A wire network of five cells at flux 1/12 per square

· 1 · ·
2 3 3 3
4 3 5 ·

Equal digits mark the unit squares of one cell, and thin wires follow the cells' outlines. With f = 1/12 flux quanta per square, bound the lowest eigenvalue λ of (−i d/ds − a)², where a is the vector potential along a wire and junctions are Kirchhoff. In a superconductor, λ sets the Little–Parks shift of Tc.

Bounds are rounded outwards (lower ones down, upper ones up). Percentages come from the printed bounds.

From the picture's lower left corner, the junctions are at A(1, 2), B(2, 2), C(0, 1), D(1, 1), E(3, 1), F(1, 0), G(2, 0). A ring of length P whose flux is δ from an integer costs at least (2πδ/P)². Share out each wire's kinetic energy among rings:

cells enclosed | wires | P | flux | level | share | share×level ≥
1 | AB AB′ | 4 | 1/12 | π²/576 | 1/2 | 0.0085
2 | AC AD CD | 4 | 1/12 | π²/576 | 1/4 | 0.0042
4 | CD CF DF | 4 | 1/12 | π²/576 | 1/4 | 0.0042
5 | EG EG′ | 4 | 1/12 | π²/576 | 1/2 | 0.0085
2, 4 | AC AD CF DF | 6 | 1/6 | π²/324 | 1/4 | 0.0076
1, 2, 3 | AB′ AC BE CD DF EG′ FG | 14 | 1/2 | π²/196 | 1/4 | 0.0125
1, 3, 5 | AB′ AD BE DF EG FG | 12 | 1/2 | π²/144 | 1/4 | 0.0171
2, 3, 4 | AB AC BE CF EG′ FG | 12 | 1/2 | π²/144 | 1/4 | 0.0171
3, 4, 5 | AB AD BE CD CF EG FG | 12 | 1/2 | π²/144 | 1/4 | 0.0171

No wire's shares may exceed 1 in all, and each wire collects share×level from every ring through it. The phase θ is for later.

wire | cells beside it | ℓ | θ = 2πf∫x dy | share used | cost per probability
AB | 1, 3 | 1 | 0 | 1 | 0.0085 + 0.0171 + 0.0171 = 0.0427
AB′ | 1 | 3 | −π/6 | 1 | 0.0085 + 0.0125 + 0.0171 = 0.0381
AC | 2 | 2 | 0 | 1 | 0.0042 + 0.0076 + 0.0125 + 0.0171 = 0.0414
AD | 2, 3 | 1 | −π/6 | 1 | 0.0042 + 0.0076 + 0.0171 + 0.0171 = 0.0460
BE | 3 | 4 | −2π/3 | 1 | 0.0125 + 0.0171 + 0.0171 + 0.0171 = 0.0638
CD | 2, 4 | 1 | 0 | 1 | 0.0042 + 0.0042 + 0.0125 + 0.0171 = 0.0380
CF | 4 | 2 | 0 | 1 | 0.0042 + 0.0076 + 0.0171 + 0.0171 = 0.0460
DF | 3, 4 | 1 | −π/6 | 1 | 0.0042 + 0.0076 + 0.0125 + 0.0171 = 0.0414
EG | 5 | 2 | −π/2 | 1 | 0.0085 + 0.0171 + 0.0171 = 0.0427
EG′ | 3, 5 | 2 | −π/3 | 1 | 0.0085 + 0.0125 + 0.0171 = 0.0381
FG | 3 | 1 | 0 | 1 | 0.0125 + 0.0171 + 0.0171 + 0.0171 = 0.0638

The cheapest wire bounds the whole, so λ ≥ 0.0380, set by CD. From above, London's trial state has constant modulus. If its phase winds (0, 0, 0, 0, 0) times around the cells, its loop currents 2πj obey Kirchhoff's equations, with lengths as resistances and winding − flux as the source:

4j₁ − j₃ = −1/12
4j₂ − j₃ − j₄ = −1/12
−j₁ − j₂ + 10j₃ − j₄ − 2j₅ = −1/3
−j₂ − j₃ + 4j₄ = −1/12
−2j₃ + 4j₅ = −1/12

Thus j ≈ (−0.034794, −0.046392, −0.055842, −0.046392, −0.048754), and Σj×(right side) ≈ 0.033308. Times 4π², over the total length 20, this gives λ ≤ 0.06575. The windings (0, 0, 1, 0, 0) give the next-lowest value, 0.08949.

Solving on each wire gives an exact count. The levels below k² number Σ⌊kℓ/π⌋ plus the negative pivots of the Hermitian matrix with diagonal Σ cot kℓ and off-diagonals −Σexp(iθ)/sin kℓ.

Here every kℓ is below π, so only the pivots count.

k | pivots, A to G | count
0.2453 | 11.0, 3.05, 6.96, 4.75, 3.65, 2.24, 0.00022 | 0
0.2454 | 11.0, 3.05, 6.96, 4.75, 3.65, 2.24, −0.0043 | 1

The count gives 0.060172 ≤ λ ≤ 0.060222. The rings reach 63% of that upper bound, and London's exceeds it by 9.2%.

The three methods at this and other fields:

flux f | rings' bound, best shares | λ | London's bound | windings
1/20 | 0.0143 | 0.0233 to 0.0234 | 0.0237 | (0, 0, 0, 0, 0)
1/12 | 0.0392 | 0.060172 to 0.060222 | 0.0658 | (0, 0, 0, 0, 0)
1/10 | 0.0342 | 0.0685 to 0.0686 | 0.0744 | (0, 0, 1, 0, 0)
1/5 | 0.0358 | 0.0847 to 0.0848 | 0.0939 | (0, 0, 1, 0, 0)
3/10 | 0.0772 | 0.175 to 0.176 | 0.242 | (0, 0, 2, 0, 0)
2/5 | 0.0580 | 0.215 to 0.216 | 0.376 | (0, 0, 2, 0, 0)
1/2 | 0.0920 | 0.237 to 0.238 | 0.448 | (0, 0, 2, 1, 1)